Certifying the spin gap of an acyclic C₉H₁₁ anion in the Pariser–Parr–Pople model

The neutral parent is C₉H₁₁, with the SMILES [CH2]C=CC(=C)C=CC=C. Its nine carbons, numbered in that order, have one π orbital each, and the eight bonds are 1–2–3–4–5, 6–7–8–9 and 4–6. The Hamiltonian is H = −t Σ hᵢⱼ + U Σ nᵢ↑nᵢ↓ + Σ Vᵢⱼ(nᵢ − 1)(nⱼ − 1), where hᵢⱼ = Σσ (c†ᵢσ cⱼσ + h.c.) hops along a bond. Here t = 2.4 eV and U = 11.13 eV. The geometry is idealized as flat, with bonds of 1.4 Å and 120° angles; 1–2–3–4, 2–3–4–6, 3–4–6–7, 4–6–7–8 and 6–7–8–9 are trans. The last sum has each pair of atoms once. At r Å apart, Vᵢⱼ is the Mataga–Nishimoto form U/(1 + Ur/14.4) rounded to 0.01 eV, which at the shortest distances gives 5.35 eV at 1.40 Å, 3.87 eV at 2.425 Å and 3.52 eV at 2.80 Å.

For 10 π electrons in this finite lattice model, E(S) is the lowest energy with total spin S. Which spin lies lowest, and by how much?

Bounds are rounded outwards (lower ones down, upper ones up). Gaps and ratios come from the rounded numbers.

The Hückel levels are ±4.837, ±3.715, ±2.743, ±1.166 and 0 eV, so 10 free electrons close a shell below a gap of 1.166 eV. Atom by atom, the frontier orbitals are (0.58, 0, −0.58, 0, 0.58, 0, 0, 0, 0) at 0 eV and (0.22, −0.11, −0.17, 0.19, −0.38, 0.46, −0.41, −0.26, 0.54) at 1.166 eV. The table has the first four of the five possible spins.

S | multiplets | free electrons | E(S) ≤ (Lanczos vector)
0 | 5,292 | −24.92 | −5.869
1 | 7,560 | −23.76 | −5.436
2 | 2,700 | −19.85 | −2.965
3 | 315 | −13.39 | 1.068

The trial states suggest Δ = E(1) − E(0) ≈ 0.433 eV, but a positive lower bound on Δ needs a lower bound on E(1) above −5.869 eV. We minimize ⟨H⟩ over moments for which ⟨A†B⟩ is a positive semidefinite matrix, and verify the dual solution in interval arithmetic. The sector enters as ⟨A†Z⟩ = 0 for Z = Σnᵢ − 10 and the total Sᶻ − S and S⁺, which annihilate a multiplet's top state. Rung 0 draws A and B from 1, cᵢσ, nᵢ, nᵢ↑nᵢ↓, cᵢ↑cᵢ↓ and the spins Sᵢ, and each later rung adds a family, all together with adjoints, spin-rotated images and i ↔ j.

rung | added | moments | seconds | E(0) ≥ | E(1) ≥ | Δ ≥ | Δ ≤
0 | – | 270 and 495 | 0.8 | −14.356 | −13.612 | −7.743 | 8.920
1 | nᵢ↓cᵢ↑ on the 9 atoms | 378 and 711 | 1.1 | −9.031 | −8.256 | −2.387 | 3.595
2 | c†ᵢσ cⱼσ′ and cᵢσ cⱼσ′ on the 8 bonds | 746 and 1695 | 7.0 | −7.374 | −6.586 | −0.717 | 1.938
3 | Sᶻᵢcⱼ↑ + S⁻ᵢcⱼ↓ on the 8 bonds | 1050 and 2303 | 14 | −6.872 | −6.312 | −0.443 | 1.436
4 | nᵢcⱼ↑ on the 8 bonds | 1522 and 3263 | 31 | −6.722 | −6.107 | −0.238 | 1.286

No rung proves Δ > 0: the last leaves 0.671 eV between the bounds on E(1), which is 1.5 times the expected gap. The differences of each rung's two lower bounds, 0.775, 0.788, 0.560 and 0.615 eV from rung 1 on, are only estimates. At rung 2, a rotation-invariant mixture with only ⟨S²⟩ ≥ 2 has 746 moments and gives E(1) ≥ −7.367 eV, a loss of 0.781 eV. Keeping Sᶻ = 1 but dropping the condition on S⁺ gives −6.628 eV, a loss of 0.042 eV.

Some uncertified moments at rung 4, beside the trial states', are:

moment | S = 0, optimum | S = 0, trial | S = 1, optimum | S = 1, trial
⟨Sᶻ₁⟩ | 0.000 | 0.000 | 0.203 | 0.235
⟨Sᶻ₂⟩ | 0.000 | 0.000 | −0.016 | −0.069
⟨Sᶻ₃⟩ | 0.000 | 0.000 | 0.144 | 0.209
⟨Sᶻ₄⟩ | 0.000 | 0.000 | −0.005 | −0.030
⟨Sᶻ₅⟩ | 0.000 | 0.000 | 0.320 | 0.340
⟨Sᶻ₆⟩ | 0.000 | 0.000 | 0.094 | 0.068
⟨Sᶻ₇⟩ | 0.000 | 0.000 | 0.085 | 0.101
⟨Sᶻ₈⟩ | 0.000 | 0.000 | −0.004 | −0.033
⟨h₁₂⟩ | 1.342 | 1.420 | 1.251 | 1.332
⟨h₂₃⟩ | 1.134 | 1.097 | 1.158 | 1.098
⟨h₃₄⟩ | 0.977 | 1.028 | 0.972 | 0.941
⟨h₄₅⟩ | 1.190 | 1.215 | 0.992 | 1.003
⟨h₄₆⟩ | 0.905 | 0.814 | 1.024 | 1.062
⟨h₆₇⟩ | 1.276 | 1.447 | 1.132 | 1.181
⟨h₇₈⟩ | 1.034 | 0.832 | 1.127 | 1.068
⟨h₈₉⟩ | 1.385 | 1.547 | 1.290 | 1.381
electrons per orbital at −1.166 | 1.816 | 1.793 | 1.752 | 1.877
electrons per orbital at 0.000 | 1.506 | 1.807 | 1.107 | 1.016
electrons per orbital at 1.166 | 0.526 | 0.289 | 0.944 | 0.998
electrons per orbital at 2.743 | 0.164 | 0.146 | 0.219 | 0.160

For the plain Hubbard model on the same graph, in units of t, the first rungs give these lower bounds on Δ.

model | E(0) ≤ | E(1) ≤ | difference | rung 1 | rung 2 | rung 3
Hubbard, U = 1t | −7.742 | −7.421 | 0.321 | 0.188 | 0.230 | 0.270
Hubbard, U = 2t | −5.459 | −5.244 | 0.215 | −0.187 | −0.041 | 0.065
Hubbard, U = 4t | −1.750 | −1.635 | 0.115 | −0.759 | −0.446 | −0.232